An exciton in a spherical nanocrystal with an ionized acceptor

An electron (1) and a hole (2) have the mass ratio m₂/m₁ = 3. In excitonic units, without image forces, H = −0.375∇₁² − 0.125∇₂² + 2/r₁ − 2/r₂ − 1/r₁₂, in the continuum ball r < 1, with ψ = 0 at its wall. Enclose E, the lowest L = 0 level.

Bounds are rounded outwards (lower ones, floors and orbital energies down, and upper ones and Ritz values up). Gaps and differences come from the printed numbers.

With T₁ and T₂ the kinetic terms, 0.4T₁ + 0.02T₂ − 1/r₁₂ is hydrogen-like with 1/μ = 0.305, so it's at least −μ/2 ≥ −1.64. The rest, with 0.6T₁ and 0.98T₂, has independent particles. Their orbitals, bounded by local energies and named as in hydrogen, put floors under the first levels. The last column is an estimate from above, from the largest basis below.
level | orbitals | their energies | floor | Ritz value
1 | 1s 1s | 6.45, −8.17 | −3.36 | −1.94
2 | 1s 2s | 6.45, −1.45 | 3.36 | 4.94
3 | 2p 2p | 8.09, −1.74 | 4.71 | 7.59
4 | 2s 1s | 14.61, −8.17 | 4.80 | 10.09
5 | 1s 3s | 6.45, 3.72 | 8.53 | 10.29
Given a floor ρ under level 2, Temple's inequality is E ≥ ⟨H⟩ − variance/(ρ − ⟨H⟩) for ⟨H⟩ < ρ. Lehmann's method optimizes it, and can use any later floor that exceeds the previous level's Ritz value, as at level 2.

Let x₁, x₂ and x₁₂ be the distances in units of the radius. Trial functions are (1 − x₁)(1 − x₂) times a polynomial Q in them.
Q = 1 has, in the unit ball, ⟨−½∇₁²⟩ = 5, ⟨−½∇₂²⟩ = 5, ⟨1/x₁⟩ = 5/2, ⟨1/x₂⟩ = 5/2 and ⟨1/x₁₂⟩ = 25/14. In H these count 0.75, 0.25, 2, −2 and −1 times. So ⟨H⟩ ≈ 3.7500 + 1.2500 + 5.0000 − 5.0000 − 1.7857, and E ≤ 3.22. With variance 39.87, Temple subtracts 39.87/0.1457: E ≥ −271, which is weaker than level 1's floor.
Q = −1 + x₂ has ⟨−½∇₁²⟩ = 5, ⟨−½∇₂²⟩ = 7, ⟨1/x₁⟩ = 5/2, ⟨1/x₂⟩ = 7/2 and ⟨1/x₁₂⟩ = 133/66. So ⟨H⟩ ≈ 3.750 + 1.750 + 5.000 − 7.000 − 2.015, and E ≤ 1.49. With variance 44.79, Temple subtracts 44.79/1.875: E ≥ −22.5, which is weaker than level 1's floor.
Q = −3 − 2x₁ + 10x₂ + x₁² + 2x₁x₂ − 8x₂² has ⟨−½∇₁²⟩ = 518/101, ⟨−½∇₂²⟩ = 2093/101, ⟨1/x₁⟩ = 931/404, ⟨1/x₂⟩ = 2443/404 and ⟨1/x₁₂⟩ = 124901/57772. So ⟨H⟩ ≈ 3.847 + 5.181 + 4.609 − 12.094 − 2.162, and E ≤ −0.61. With variance 46.66, Temple subtracts 46.66/3.979: E ≥ −12.4, which is weaker than level 1's floor.

All Q up to a given degree, with gaps relative to ⟨1/r₁₂⟩ ≈ 2.17:
degree | functions | level whose floor is used | Lehmann lower | Ritz upper | relative gap | seconds, given the integrals
0 | 1 | 2 | −270 | 3.3 | 130 | 0.007
1 | 4 | 2 | −13 | 0.9 | 6.4 | 0.007
2 | 10 | 2 | −7.0 | −0.7 | 2.9 | 0.007
3 | 20 | 2 | −5.2 | −1.61 | 1.7 | 0.007
4 | 35 | 2 | −3.0 | −1.884 | 0.51 | 0.007
5 | 56 | 2 | −2.11 | −1.9370 | 0.080 | 0.009
7 | 120 | 2 | −1.9460 | −1.944346 | 7.6e-4 | 0.02
9 | 220 | 2 | −1.944431 | −1.944389 | 1.9e-5 | 0.04
The first of these printed bounds to beat the floor −3.36 is at degree 4.

At degree 5, keeping only some powers of x₁₂, with the best Ritz value standing for E:
powers | functions | Lehmann | Ritz | E − Lehmann | Ritz − E
0 only | 21 | −2.28 | −1.906 | 0.34 | 0.038
0, 2, 4 | 34 | −2.25 | −1.929 | 0.31 | 0.015
0, 1 | 36 | −2.14 | −1.9354 | 0.20 | 0.0090

The best function's kinetic energies are 3.862 and 8.102, and the central charge contributes 4.343 and −16.08 (uncertified). As the radius varies:
radius | lower | upper
0.6 | 6.5721 | 6.5722
0.8 | 0.8137 | 0.8138
1 | −1.9445 | −1.9443
1.2 | −3.5037 | −3.5035
So E changes sign between 0.8 and 1.